An organic radical with 9 nuclei, in a field

An electron spin 1/2 has H = 300 Sᶻ + Σ A S·I (model values, MHz) with 1 × ¹⁴N (I = 1, A = 30), 2 × ¹⁹F (I = 1/2, A = 24), 2 × ¹H (I = 1/2, A = 10), 1 × ¹⁹F (I = 1/2, A = −5) and 3 × ¹⁹F (I = 1/2, A = −6). Bound the lowest energy E at M = Sᶻ + Σ Iᶻ = −5/2, 1/2 and 7/2.

Bounds are rounded outwards (lower ones down, upper ones up), and the pieces' minima and the coefficients in Hψ/ψ are rounded down. Gains and percentages come from the printed bounds.

A star of bonds has no sign problem, so by Perron–Frobenius each group's total spin K is maximal in the lowest state, K = (1, 1, 1, 1/2, 3/2). Give each a piece A S·K + βSᶻ − μm, with m = Sᶻ + Kᶻ. These sum to H − μM if Σβ = 300 + 4μ, and then E ≥ μM + the sum of their minima. Their lower Breit–Rabi levels are −A/4 − μm − ½√(A²(K+½)² + 2Aβm + β²), or AK/2 ± β/2 − μm in the stretched states m = ±(K+½). With μ = 0, β = (140, 113, 47, 0, 0) gives E ≥ −87.851 − 70.764 − 29.445 − 1.250 − 4.500 = −193.81 at every M.

Barta's bound is E ≥ min Hψ/ψ for any ψ > 0, with the off-diagonal elements made negative. View a group as 2K qubits with n up, and take ψ = Π zⁿ. To the diagonal energy, flip-flops add −Σ|A|z(2K − n)/2 with the electron up, and −Σ|A|n/(2z) with it down.

M = −5/2. The basis state Sᶻ = −1/2, Kᶻ = (1, 0, −1, −1/2, −3/2) gives E ≤ −(300 + 30×1 − 10×1 + 5×1/2 + 6×3/2)/2 = −165.75. With μ = −13 the minima are:
  A = 30, β = 141.8, at m = 1/2: −7.5 + 6.5 − ½√(45² + 4254 + 141.8²) ≥ −82.220
  A = 24, β = 138.3, at m = −1/2: −6 − 6.5 − ½√(36² − 3319.2 + 138.3²) ≥ −77.891
  A = 10, β = 3.3, at m = −3/2 (stretched): 5 − 1.65 − 19.5 ≥ −16.150
  A = −5, β = −15.1, at m = 0: 1.25 − ½√(5² + 15.1²) ≥ −6.704
  A = −6, β = −20.3, at m = −2 (stretched): −4.5 + 10.15 − 26 ≥ −20.350
So E ≥ −82.220 − 77.891 − 16.150 − 6.704 − 20.350 + 32.5 = −170.815. With z = (6.09, 4.27, 0.51, 0.144, 0.168), Hψ/ψ is at least:
  electron up, Σn = 2: −168.402 + 106.35n₁ + 63.24n₂ + 7.55n₃ − 2.14n₄ − 2.496n₅, least at (0, 0, 0, 0, 2): −173.394
  electron down, Σn = 3: −123.75 − 17.464n₁ − 14.811n₂ − 14.804n₃ − 14.862n₄ − 14.858n₅, least at (2, 0, 0, 1, 0): −173.54
So E ≥ −173.54 by Barta. Diagonalizing 41 states certifies [−168.5087, −168.5086], with ⟨Kᶻ⟩ ≈ (0.88, 0.10, −0.99, −0.50, −1.50).

M = 1/2. The basis state Sᶻ = −1/2, Kᶻ = (1, 1, 1, −1/2, −3/2) gives E ≤ −(300 + 30×1 + 24×1 + 10×1 + 5×1/2 + 6×3/2)/2 = −187.75. With μ = −1 the minima are:
  A = 30, β = 140.8, at m = 1/2: −7.5 + 0.5 − ½√(45² + 4224 + 140.8²) ≥ −87.737
  A = 24, β = 113.5, at m = 1/2: −6 + 0.5 − ½√(36² + 2724 + 113.5²) ≥ −70.505
  A = 10, β = 46.6, at m = 1/2: −2.5 + 0.5 − ½√(15² + 466 + 46.6²) ≥ −28.752
  A = −5, β = −1.7, at m = −1 (stretched): −1.25 + 0.85 − 1 ≥ −1.400
  A = −6, β = −3.2, at m = −2 (stretched): −4.5 + 1.6 − 2 ≥ −4.900
So E ≥ −87.737 − 70.505 − 28.752 − 1.400 − 4.900 − 0.5 = −193.794. With z = (5.19, 5.19, 7.34, 1, 1), Hψ/ψ is at least:
  electron up, Σn = 5: −241.41 + 92.85n₁ + 74.28n₂ + 41.7n₃, least at (0, 0, 1, 1, 3): −199.71
  electron down, Σn = 6: −123.75 − 17.891n₁ − 14.313n₂ − 5.682n₃, least at (2, 2, 2, 0, 0): −199.522
So E ≥ −199.71 by Barta. Diagonalizing 83 states certifies [−189.92659, −189.92658], with ⟨Kᶻ⟩ ≈ (1.00, 1.00, 1.00, −0.50, −1.50).

M = 7/2. The basis state Sᶻ = −1/2, Kᶻ = (1, 1, 1, 1/2, 1/2) gives E ≤ −(300 + 30×1 + 24×1 + 10×1 − 5×1/2 − 6×1/2)/2 = −179.25. With μ = 3 the minima are:
  A = 30, β = 121, at m = 1/2: −7.5 − 1.5 − ½√(45² + 3630 + 121²) ≥ −80.233
  A = 24, β = 97, at m = 1/2: −6 − 1.5 − ½√(36² + 2328 + 97²) ≥ −64.582
  A = 10, β = 40, at m = 1/2: −2.5 − 1.5 − ½√(15² + 400 + 40²) ≥ −27.585
  A = −5, β = 16, at m = 0: 1.25 − ½√(5² + 16²) ≥ −7.132
  A = −6, β = 38, at m = 0: 1.5 − ½√(12² + 38²) ≥ −18.425
So E ≥ −80.233 − 64.582 − 27.585 − 7.132 − 18.425 + 10.5 = −187.457. With z = (11, 14, 35, 73, 61), Hψ/ψ is at least:
  electron up, Σn = 8: −1623.75 + 180n₁ + 180n₂ + 180n₃ + 180n₄ + 180n₅, least at (2, 2, 2, 1, 1): −183.75
  electron down, Σn = 9: −123.75 − 16.364n₁ − 12.858n₂ − 5.143n₃ + 2.465n₄ + 2.95n₅, least at (2, 2, 2, 1, 2): −184.115
So E ≥ −184.115 by Barta. Diagonalizing 19 states certifies [−181.64859, −181.64858], with ⟨Kᶻ⟩ ≈ (1.00, 1.00, 1.00, 0.49, 0.51).

Each bound's distance from the upper end of E's enclosure, relative to that end's gain below the basis state. The last two bounds optimize a log ψ that is quadratic in the n's:
M | gain | pieces | Barta | quadratic, lower | quadratic, upper
−5/2 | 2.7586 | 84% | 182% | −168.523 (0.52%) | −168.5079 (0.025%)
1/2 | 2.17658 | 178% | 449% | −189.92660 (<0.01%) | −189.92658 (<0.01%)
7/2 | 2.39858 | 242% | 103% | −181.6498 (0.051%) | −181.64858 (<0.01%)